Bounding an observable with 2-RDM conditions: 10 electrons in 7 orbitals of the anion C[CH-]OC

The anion C₃H₇O⁻ (SMILES C[CH-]OC, with its heavy atoms numbered from the left). Bond lengths in Å: C2–O 1.48; C2–H8 1.14. We keep 10 electrons in 7 localized RHF/cc-pVDZ orbitals, and freeze the other 24. Filled in the mean field: 1 = σ(C2–O), 2 = sp(O), 3 = σ(C2–H8), 4 = p(O), 5 = sp(C2). Empty: 6 = σ*(C2–O), 7 = σ*(C2–H8).

H = Σ h_pq E_pq + ½ Σ (pq|rs)(E_pq E_rs − δ_qr E_ps), where E_pq = a_p†a_q + b_p†b_q, and a and b annihilate up and down electrons. Our bounds are for this finite model, defined by these rounded integrals, with h_pq = h_qp, (pq|rs) = (qp|rs) = (rs|pq) and all others zero. Repulsion integrals under 15 were replaced by their mean field. All energies are in millihartree.
h11 = −5345, h22 = −4905, h33 = −3594, h44 = −4655, h55 = −3376, h66 = −3993, h77 = −2980, h12 = −330, h13 = −125, h14 = −30, h15 = −96, h16 = 418, h17 = 64, h23 = 19, h25 = −51, h26 = 143, h27 = −38, h34 = −46, h35 = −114, h36 = −180, h37 = −497, h45 = −9, h47 = 116, h56 = −194, h57 = −60, h67 = −141
(11|11) = 824, (11|22) = 586, (11|33) = 364, (11|44) = 642, (11|55) = 387, (11|66) = 645, (11|77) = 395, (22|22) = 887, (22|33) = 246, (22|44) = 699, (22|55) = 276, (22|66) = 474, (22|77) = 267, (33|33) = 667, (33|44) = 272, (33|55) = 408, (33|66) = 431, (33|77) = 613, (44|44) = 744, (44|55) = 285, (44|66) = 494, (44|77) = 290, (55|55) = 594, (55|66) = 482, (55|77) = 449, (66|66) = 644, (66|77) = 476, (77|77) = 620
(12|12) = 32, (14|14) = 62, (16|16) = 156, (24|24) = 88, (26|26) = 27, (35|35) = 23, (36|36) = 24, (37|37) = 150, (46|46) = 20, (56|56) = 42, (57|57) = 32, (67|67) = 32
(11|12) = 35, (11|13) = 19, (11|16) = −118, (11|17) = −17, (11|26) = −43, (11|36) = 38, (11|37) = 80, (11|47) = −17, (11|56) = 47, (11|67) = 42, (22|12) = 28, (22|16) = −158, (22|17) = −27, (22|27) = 33, (22|36) = 24, (22|37) = 38, (22|47) = −38, (22|56) = 35, (22|67) = 30, (33|14) = 16, (33|16) = 70, (33|17) = 30, (33|26) = −23, (33|27) = −16, (33|47) = 17, (33|56) = −20, (33|57) = 38, (44|12) = 30, (44|16) = −160, (44|17) = −26, (44|27) = 19, (44|36) = 27, (44|37) = 39, (44|47) = −39, (44|56) = 35, (44|67) = 33, (55|15) = 19, (55|16) = 82, (55|26) = −23, (55|35) = 29, (55|37) = 102, (55|67) = −24, (66|12) = 20, (66|13) = 15, (66|26) = −38, (66|36) = 16, (66|37) = 116, (66|56) = 27, (77|16) = 80, (77|17) = 25, (77|26) = −26, (77|27) = −15, (77|37) = 25, (77|47) = 17, (77|57) = 26
(12|16) = −18, (12|26) = −24, (14|24) = 41, (14|46) = −28, (15|56) = 18, (16|17) = 22, (16|37) = 33, (16|47) = 20, (24|46) = −16, (35|37) = 15, (35|57) = 20, (36|67) = 24

We want two-sided bounds on A = n1, the number of electrons in σ(C2–O), in the lowest singlet. Which conditions matter for it? The variational 2-RDM (two-electron reduced density matrix) lower bound, or bootstrap, is a semidefinite program. Its unknowns are the one- and two-body moments (expectation values), and it minimizes ⟨H⟩ under conditions that the true state meets. The moments that it finds, the minimizer, need not be those of any state. They can be taken real, and averaged over spin rotations. We start with the sum rules ⟨N⟩ = 10, ⟨E_pq N⟩ = 10⟨E_pq⟩ and ⟨S²⟩ = 0, and with ⟨O†O⟩ ≥ 0 for every O that removes two electrons (the P condition), adds two (Q) or moves one (G). To bound A, we minimize ⟨A⟩ or ⟨−A⟩ instead, with the ceiling ⟨H⟩ ≤ −23815.85, which is just above the energy of multireference CISD (up to two electrons moved from 2222200 or 2202202). We build several such CI states with the help of the exact eigenvector, and pick one with a small error. At each step we try further conditions, going on to larger ones, up to a limit, if none gains much. We shortlist them by their results, and from that list keep the cheapest that narrows the range at least half as much as the best. Tables also give the gain in the energy bound.

For orbital 1, say, α1 = a1†a1, β1 = b1†b1, α1′ = 1 − α1, n1 = E11, m1 = 2 − n1, S1 is its spin, and z1, s1 and d1 project on zero, single and double occupation. A configuration lists the number of electrons in each orbital. We compare with a trial state, here the lowest singlet eigenvector, at −23815.957. Its main configurations, with their weights rounded down, are 2222200 98.1%, 2202202 0.84%, 0222220 0.58%, 2222020 0.13%, 1212211 0.06%, 2222002 0.04%. Numbers are computed in floating point unless they are called proved. Proved bounds are rounded outwards. Unproved energies and gains can be off by 1 in their last digit, as we round them so that they add up. Working uses the printed numbers, an expectation value given without working uses the unrounded moments, and a 0 may be a small number rounded.

The trial state has ⟨A⟩ = 1.98599. Adding λA to H, made Hermitian, would change its energy by λ⟨A⟩ − ½χλ² to second order, with χ = 0.0282 per hartree. So actual states with a small extra energy g can shift ⟨A⟩ by about √(2χg). P, Q and G bound the energy by −23816.832, which is g = 0.982 below the ceiling, and that suggests a range of ±0.00744. Diagonalizing H + λA for all λ shows that actual singlet states within that g shift it by −0.00847 and +0.00642 at most.

Step 1. The range is 1.97700 to 1.99213, a width of 0.01513. We always look at the end that is further from the trial state's value. Here that is the lower end, the minimizer of ⟨A⟩. We show a few of the moments, rounded, in units of 10⁻⁵. We mostly pick ones that differ a lot from the trial state's, or that A or a test below depends on.
moment | meaning | trial state | minimizer
m1 | holes in σ(C2–O) | 1401 | 2300
n1 | electrons in σ(C2–O) | 198599 | 197700
n6 | electrons in σ*(C2–O) | 1757 | 2764
z1 | σ(C2–O) empty | 621 | 1023
m3m5 | holes in σ(C2–H8) times holes in sp(C2) | 19 | 255
m3n7 | holes in σ(C2–H8) times electrons in σ*(C2–H8) | 3508 | 3746
E61² | a pair from σ(C2–O) to σ*(C2–O) | −15320 | −19437
Against the trial state, the minimizer changes the terms of H that move no electrons by +11.24. Among the others, it saves most on moving a pair from σ(C2–O) to σ*(C2–O) (−6.42).
With K = n6 + n7 electrons excited, ⟨K(K − 1)⟩/⟨K⟩ would be 1 for double excitations alone. It is 1.01 in the trial state and 1.26 in the minimizer, whose excitations come in larger bunches.

In the first two steps we search separately for broken equations ⟨[H, E_pq]⟩ = 0, and may reserve a numbered test for one of them, even if other kinds of test promise more. To find the other numbered tests, we scan thousands of simple inequalities at the minimizer, and pick a few that it breaks, favouring short ones with a large estimated gain. For contrast, we sometimes add one that it meets.

(1) An eigenstate's energy doesn't change to first order when sp(O) is rotated into σ(C2–O), so ⟨[H, E12]⟩ = 0. We write out the commutator's largest terms, with the moments as plain numbers, and add the others last.
⟨[H, E12]⟩ = ⟨−248 m1 + 129 E61E62 + 171 E21n6 + 20 m1n6 − 70 z1 − 174 E21m1 − 133 E21 + …⟩ = −248(0.023) + 129(0.0314) + 171(0.00771) + 20(0.04336) − 70(0.01023) − 174(0.00331) − 133(0.00411) + 0.468 ≈ −0.838, which is impossible.

(2) The spin of σ(C2–H8) can't pair fully with σ*(C2–O) and σ*(C2–H8) at once. They have spin j ≤ 1, and its product with a spin ½ is at least −(j + 1)/2. So S3·(S6 + S7) ≥ −s3.
⟨s3 + S3·S6 + S3·S7⟩ = 81 + (−17) + (−47) = 17, so it holds. The trial state gives 39.

Erdahl's T2 condition is ⟨O†O + OO†⟩ ≥ 0 for any sum O of products of a creator followed by two annihilators. The three-body terms cancel.
(3) This tests the amplitude for moving a pair from σ(C2–H8) to sp(C2) with the T2 operators u = b5†a3a7, v = b3†a5a7 and w = b7†a3a7, writing (u,v) for ⟨u†v + vu†⟩.
(u,u) = ⟨α3β5′α7 + α3′β5α7′⟩ = ⟨½ m3 − ¼ m3m5 − ¼ m3n7 + ¼ m5n7 + ⅓ S3·S5 + ⅓ S3·S7 + ⅓ S5·S7⟩ = ½(1921) − ¼(255) − ¼(3746) + ¼(424) + ⅓(−5) + ⅓(−47) + ⅓(−3) ≈ 48
(v,v) = ⟨β3′α5α7 + β3α5′α7′⟩ = ⟨½ m5 − ¼ m3m5 + ¼ m3n7 − ¼ m5n7 + ⅓ S3·S5 + ⅓ S3·S7 + ⅓ S5·S7⟩ = ½(470) − ¼(255) + ¼(3746) − ¼(424) + ⅓(−5) + ⅓(−47) + ⅓(−3) ≈ 983
(w,w) = ⟨α3α7β7′ + α3′α7′β7⟩ = ⟨½ n7 − d7 + ⅔ S3·S7⟩ = ½(2108) − 952 + ⅔(−47) ≈ 71
(u,v) = ⟨−a5†b5†b3a3⟩ = ⟨−½ E53²⟩ = −½(648) = −324
(u,w) = ⟨b7†b5α3′ − b7†b5α7⟩ = ⟨−½ E75n7 + ⅓ E75m3 − ⅙ E73E35⟩ = −½(−22) + ⅓(45) − ⅙(6) = 25
(v,w) = ⟨−a5†b7†b3a3⟩ = ⟨−½ E53E73⟩ = −½(−55) = 27.5
For O = 3u + v − w, (O,O) = 9(48) + 983 + 71 + 6(−324) − 6(25) − 2(27.5) = −663, which is impossible. The trial state gives 137.

T1 is like T2, but for products of three annihilators.
(4) This tests the amplitude for moving a pair from σ(C2–O) to σ*(C2–O) with the T1 operators u = a3a7b7, v = a3a6b6 and w = a1b1a3.
(u,u) = ⟨α3α7β7 + α3′α7′β7′⟩ = ⟨½ m3 + d7 − ½ m3n7⟩ = ½(1921) + 952 − ½(3746) = 39.5
(v,v) = ⟨α3α6β6 + α3′α6′β6′⟩ = ⟨½ m3 + d6 − ½ m3n6⟩ = ½(1921) + 1278 − ½(702) = 1887.5
(w,w) = ⟨α1β1α3 + α1′β1′α3′⟩ = ⟨1 − m1 − ½ m3 + z1 + ½ m1m3⟩ = 100000 − 2300 − ½(1921) + 1023 + ½(397) = 97961
(u,v) = ⟨a7†b7†b6a6⟩ = ⟨½ E76²⟩ = ½(519) = 259.5
(u,w) = ⟨a7†b7†b1a1⟩ = ⟨½ E71²⟩ = ½(1106) = 553
(v,w) = ⟨a6†b6†b1a1⟩ = ⟨½ E61²⟩ = ½(−19437) = −9718.5
For O = 20u − 6v − w, (O,O) = 400(39.5) + 36(1887.5) + 97961 − 240(259.5) − 40(553) + 12(−9718.5) = −19311, which is impossible. The trial state gives 49967.

T2′ extends T2 by letting each of its two squares add its own single annihilators, on any of the same orbitals, to O. Braces limit O to some orbitals. Three sets in braces give the orbitals for each of O's three factors. Doublet or quartet limits O to that spin. We can ask that a few orbitals have a positive reduced density matrix, with only the electron numbers and spins that the other orbitals can complete. Its higher moments are new unknowns, shared with any other condition on those orbitals. The Brillouin conditions are ⟨[H, E_pq]⟩ = 0, which holds in any eigenstate.
A condition's cost is its number of Lagrange multipliers: one for an equation or inequality, and r(r + 1)/2 for each spin block with r rows, which makes 3724 for P, Q and G.
To search for good orbitals for a type of condition, we estimate the gains of many choices for the end that we look at, solve with up to three of the most promising, and list the best for that end. Other candidates may just take the orbitals of a numbered test. In all we solve with 12 conditions, and list 9.
condition | cost | energy gain | least ⟨A⟩ | greatest ⟨A⟩ | width
(1) alone | 1 | 0.000 | 1.97714 | 1.99210 | 0.01496
(3) alone | 1 | 0.158 | 1.97760 | 1.99153 | 0.01393
(4) alone | 1 | 0.004 | 1.97713 | 1.99213 | 0.01500
Brillouin conditions | 21 | 0.000 | 1.97730 | 1.99206 | 0.01476
quartet T2 on {3,5,7} | 45 | 0.244 | 1.97802 | 1.99122 | 0.01320
T2′ on {5}†{7}{3,5} | 58 | 0.002 | 1.97700 | 1.99212 | 0.01512
T2 on {3,5,7}†{7}{3,5} | 99 | 0.196 | 1.97775 | 1.99136 | 0.01361
density matrices of {3,5,7} and {3,6,7} | 182 | 0.398 | 1.97910 | 1.99079 | 0.01169
T1 on {1,3}{5,7}{3,5,6,7} | 289 | 0.122 | 1.97758 | 1.99175 | 0.01417
The Brillouin conditions close 0% of the energy gap, and 2% of the range. We keep quartet T2 on {3,5,7}.

Step 2. We look at the lower end, the minimizer of ⟨A⟩. The unit is now 10⁻⁴.
moment | meaning | trial state | minimizer
m1 | holes in σ(C2–O) | 140 | 220
n1 | electrons in σ(C2–O) | 19860 | 19780
n6 | electrons in σ*(C2–O) | 176 | 258
E21 | an electron from σ(C2–O) to sp(O) | 23 | 39
E61² | a pair from σ(C2–O) to σ*(C2–O) | −1532 | −1888
⟨K(K − 1)⟩/⟨K⟩ is 1.24, against 1.01 in the trial state.

A triangle inequality says that the probabilities of an occupation pattern on three spin orbitals and of its opposite have a nonnegative sum.
We solve with 16 conditions, and list 8.
condition | cost | energy gain | least ⟨A⟩ | greatest ⟨A⟩ | width
Brillouin conditions | 21 | 0.006 | 1.97821 | 1.99111 | 0.01290
doublet T2 on {3}†{1,6,7}{1,3,6,7} | 120 | 0.012 | 1.97810 | 1.99120 | 0.01310
T1 on {1,2,5,6} | 220 | 0.011 | 1.97814 | 1.99122 | 0.01308
T2 on {3,6}†{3,7}{1,6,7} | 308 | 0.032 | 1.97827 | 1.99115 | 0.01288
density matrices of {1,3,6}, {1,3,7}, {3,5,7} and {3,6,7} | 364 | 0.179 | 1.97932 | 1.99071 | 0.01139
all triangle inequalities | 728 | 0.000 | 1.97802 | 1.99122 | 0.01320
T1 on {1,3,5,6,7} | 875 | 0.091 | 1.97869 | 1.99097 | 0.01228
T2 on {3,5,6}†{1,3,6}{1,6,7} | 1074 | 0.076 | 1.97861 | 1.99104 | 0.01243
We keep the density matrices of {1,3,6}, {1,3,7}, {3,5,7} and {3,6,7}.

Step 3. We look at the lower end, the minimizer of ⟨A⟩.
moment | meaning | trial state | minimizer
m1 | holes in σ(C2–O) | 140 | 207
n1 | electrons in σ(C2–O) | 19860 | 19793
n6 | electrons in σ*(C2–O) | 176 | 247
E21 | an electron from σ(C2–O) to sp(O) | 23 | 37
E61² | a pair from σ(C2–O) to σ*(C2–O) | −1532 | −1847

We solve with 13 conditions, and list 6.
condition | cost | energy gain | least ⟨A⟩ | greatest ⟨A⟩ | width
Brillouin conditions | 21 | 0.004 | 1.97950 | 1.99061 | 0.01111
T1 on {1,2,5,6} | 220 | 0.000 | 1.97933 | 1.99071 | 0.01138
quartet T2 on {3,5,6}†{1,5,6,7}{3,5,6,7} | 465 | 0.110 | 1.98013 | 1.99030 | 0.01017
density matrix of {3,5,6,7} | 507 | 0.218 | 1.98101 | 1.98985 | 0.00884
T2′ on {1,3,5}†{5,6}{3,5,6} | 573 | 0.045 | 1.97959 | 1.99053 | 0.01094
all triangle inequalities | 728 | 0.000 | 1.97932 | 1.99071 | 0.01139
We keep the density matrix of {3,5,6,7}.

Step 4. We look at the lower end, the minimizer of ⟨A⟩.
moment | meaning | trial state | minimizer
m1 | holes in σ(C2–O) | 140 | 190
n1 | electrons in σ(C2–O) | 19860 | 19810
n6 | electrons in σ*(C2–O) | 176 | 229
E21 | an electron from σ(C2–O) to sp(O) | 23 | 33
E61² | a pair from σ(C2–O) to σ*(C2–O) | −1532 | −1778

We solve with 23 conditions, and list 10. From a long list like this one we also drop some at random, but never the best of all for that end.
condition | cost | energy gain | least ⟨A⟩ | greatest ⟨A⟩ | width
Brillouin conditions | 21 | 0.001 | 1.98114 | 1.98978 | 0.00864
density matrix of {1,3,4,7} | 507 | 0.040 | 1.98133 | 1.98963 | 0.00830
T1 on {1,3,5,6,7} | 875 | 0.004 | 1.98104 | 1.98983 | 0.00879
doublet T2 on {3,4,7}†{1,3,4}{3,4,7} | 903 | 0.003 | 1.98103 | 1.98983 | 0.00880
T2′ on {3,4,7}†{4,7}{3,4,5} | 981 | 0.004 | 1.98103 | 1.98982 | 0.00879
doublet T2 on {1,3,4,5,6,7}†{4,7}{1,3,7} | 2211 | 0.006 | 1.98104 | 1.98981 | 0.00877
T2 on {1,3,4,7}†{6,7}{1,3,4,7} | 2236 | 0.015 | 1.98114 | 1.98978 | 0.00864
T2′ on {1,2,3,4,5,6}†{1,6,7}{3,6,7} | 5517 | 0.122 | 1.98208 | 1.98916 | 0.00708
all of T1 | 6958 | 0.062 | 1.98156 | 1.98954 | 0.00798
T2′ on {1,3,4,5,6,7}†{1,3,4,6}{1,3,4,7} | 13155 | 0.069 | 1.98162 | 1.98950 | 0.00788
We keep T2′ on {1,2,3,4,5,6}†{1,6,7}{3,6,7}.

For comparison, we add whole conditions to P, Q and G in place of ours.
condition | cost | energy gap | width | width with the Brillouin conditions too
all of T1 | 6958 | 0.338 | 0.01010 | 0.00988
all of T2′ | 74781 | 0.005 | 0.00502 | 0.00492

For the conditions that we kept, the Lagrange multipliers write A and −A as constants plus terms with nonnegative expectation values (sum-of-squares certificates, too long to print). Rounding them and the trial state, checking in exact arithmetic and rounding the result outwards proves 1.98207 ≤ ⟨A⟩ ≤ 1.98917.